The number of promoted electrons in cyclic S₃ from energy bounds alone

S₃ is an equilateral triangle in the yz plane with a vertex on the z axis. It has S–S = 2.12 Å. Ĥ is the Coulomb Hamiltonian of 12 electrons (36 more are frozen) in 9 orbitals: 5a₁′² 2a₂″² 6e′⁴ 2e″⁴ of Hartree–Fock (RHF) in cc-pVDZ, and the 3 virtual combinations closest to the STO-3G space. Its rounded integrals define a finite-basis problem, not the continuum one. Energies are in mEh, with totals counted from E(RHF) = −1192.552 Eh. The Fock levels are 5a₁′ −538, 2a₂″ −531, 6e′ −475, 2e″ −360, 2a₂′ 105 and 7e′ 198. Percentages are uncertified weights of vectors in excitations i → a of the RHF determinant (only the largest are listed).

ψ is the lowest of 666 ¹A₁ states (in C₂v), and A is the number of promoted electrons, the total occupation of the orbitals that RHF leaves empty. Operators are projected on these states. Enclose ⟨A⟩ in ψ from the concavity of the lowest energy of Ĥ + λA, using a sharp floor under the second level and these trial states, found anew at each λ in fixed orbitals: Ritz vectors in the Hartree–Fock determinant's Krylov spaces. Bounds are rounded outwards. Widths are taken from the printed bounds; other table entries, intermediate steps and diagnostics use unrounded values.

As exceptions, the worked example's bounds on ⟨A⟩, its δ, each λ* and ratios quoted in the text come from the printed numbers. The Ritz bound U is rounded up, and Temple's L down.

The RHF value is 0. A's spectrum lies between A₋ = 0 and A₊ = 6. With ψ as a trial state, the lowest ¹A₁ level of Ĥ + λA obeys E₀(λ) ≤ E₀(0) + λ⟨A⟩. So ⟨A⟩ is enclosed by a Ritz bound U ≥ E₀(0) and Temple's L = E − σ²/(β − E) ≤ E₀(±λ), where E and σ are a trial state's mean energy and spread. β is the second level (at λ = 0, 67% 2e″² → 2a₂′²) rounded down, and is proved by an untimed Cholesky factorization after lifting the lowest state. λ is in mEh.

Krylov 4 (4 functions) has U = −61.653. At λ = 50, L = −55.7764 − 10.990²/(326 + 55.7764) ≈ −56.093, so ⟨A⟩ ≥ (−56.093 + 61.653)/50 ≈ 0.111. At λ = −50, L = −68.9309 − 14.905²/(147 + 68.9309) ≈ −69.960, so ⟨A⟩ ≤ (−61.653 + 69.960)/50 ≈ 0.167.
λ | E | σ | β | L | ⟨A⟩
−200 | −107.350 | 27.7 | −147 | none | –
−100 | −78.191 | 17.8 | 42 | −80.828 | ≤ 0.192
−50 | −68.931 | 14.9 | 147 | −69.960 | ≤ 0.167
−20 | −64.370 | 13.5 | 209 | −65.039 | ≤ 0.170
−10 | −62.982 | 13.1 | 229 | −63.571 | ≤ 0.192
0 | −61.654 | 12.7 | 250 | −62.172 | –
10 | −60.380 | 12.3 | 269 | −60.843 | ≥ 0.081
20 | −59.159 | 12.0 | 287 | −59.574 | ≥ 0.103
50 | −55.776 | 11.0 | 326 | −56.093 | ≥ 0.111
100 | −50.927 | 9.61 | 381 | −51.141 | ≥ 0.105
200 | −43.389 | 7.54 | 489 | −43.496 | ≥ 0.090

Summed over excited states, the uncertified curvature −E₀″(0) is χ = 2×0.122²/608 (30% 6e′² → 2a₂′²) + 2×0.125²/809 (17% 6e′² → 2a₂′²) + 2×0.283²/1022 (26% 5a₁′² → 7e′²) + 2×0.190²/1034 (11% 6e′² 2e″² → 2a₂′² 7e′²) + … ≈ 0.000570. If the uncertainty δ = U − L(0) = 0.519 and χ stayed constant, ±λ would give a width of 2δ/λ + χλ, which is least, 0.049, at λ* = √(1.038/0.000570) ≈ 43. Of the actual 0.056, rounding aside, about 53% comes from curvature, 37% from the errors of L and the rest from the error of U. Upper bounds E cannot replace L: doing so at λ = ±2 would claim [0.12948, 0.13059], and miss the true 0.13138.

For each trial space, trying round λ in a range set by λ*, the excitation gap and A's spread, and with the width in units of 0.131, the distance from RHF's 0 to the uncertified true 0.131:
trial | dimension | ms each | δ | λ* | best λ tried | lower | upper | width
RHF | 1 | <0.1 | 230 | 900 | 1000, −50 | A₋ | A₊ | 46
Krylov 2 | 2 | 0.5 | 14 | 220 | 200, −50 | 0.05 | 0.61 | 4.3
Krylov 4 | 4 | 0.9 | 0.52 | 43 | ±50 | 0.111 | 0.167 | 0.43
Krylov 6 | 6 | 1 | 0.037 | 11 | ±10 | 0.125 | 0.139 | 0.11
Krylov 8 | 8 | 2 | 0.0021 | 2.7 | ±2 | 0.1298 | 0.1331 | 0.025

From Krylov 4 to Krylov 8, δ shrinks 250-fold and the width 17-fold. Every other configuration has A ≥ 1, so the RHF determinant has a weight of at least 0.8669 in ψ. The largest changes of occupation from RHF are 5a₁′ −0.033, 6e′ −0.091, 2e″ −0.005, 2a₂′ +0.060 and 7e′ +0.071 (uncertified).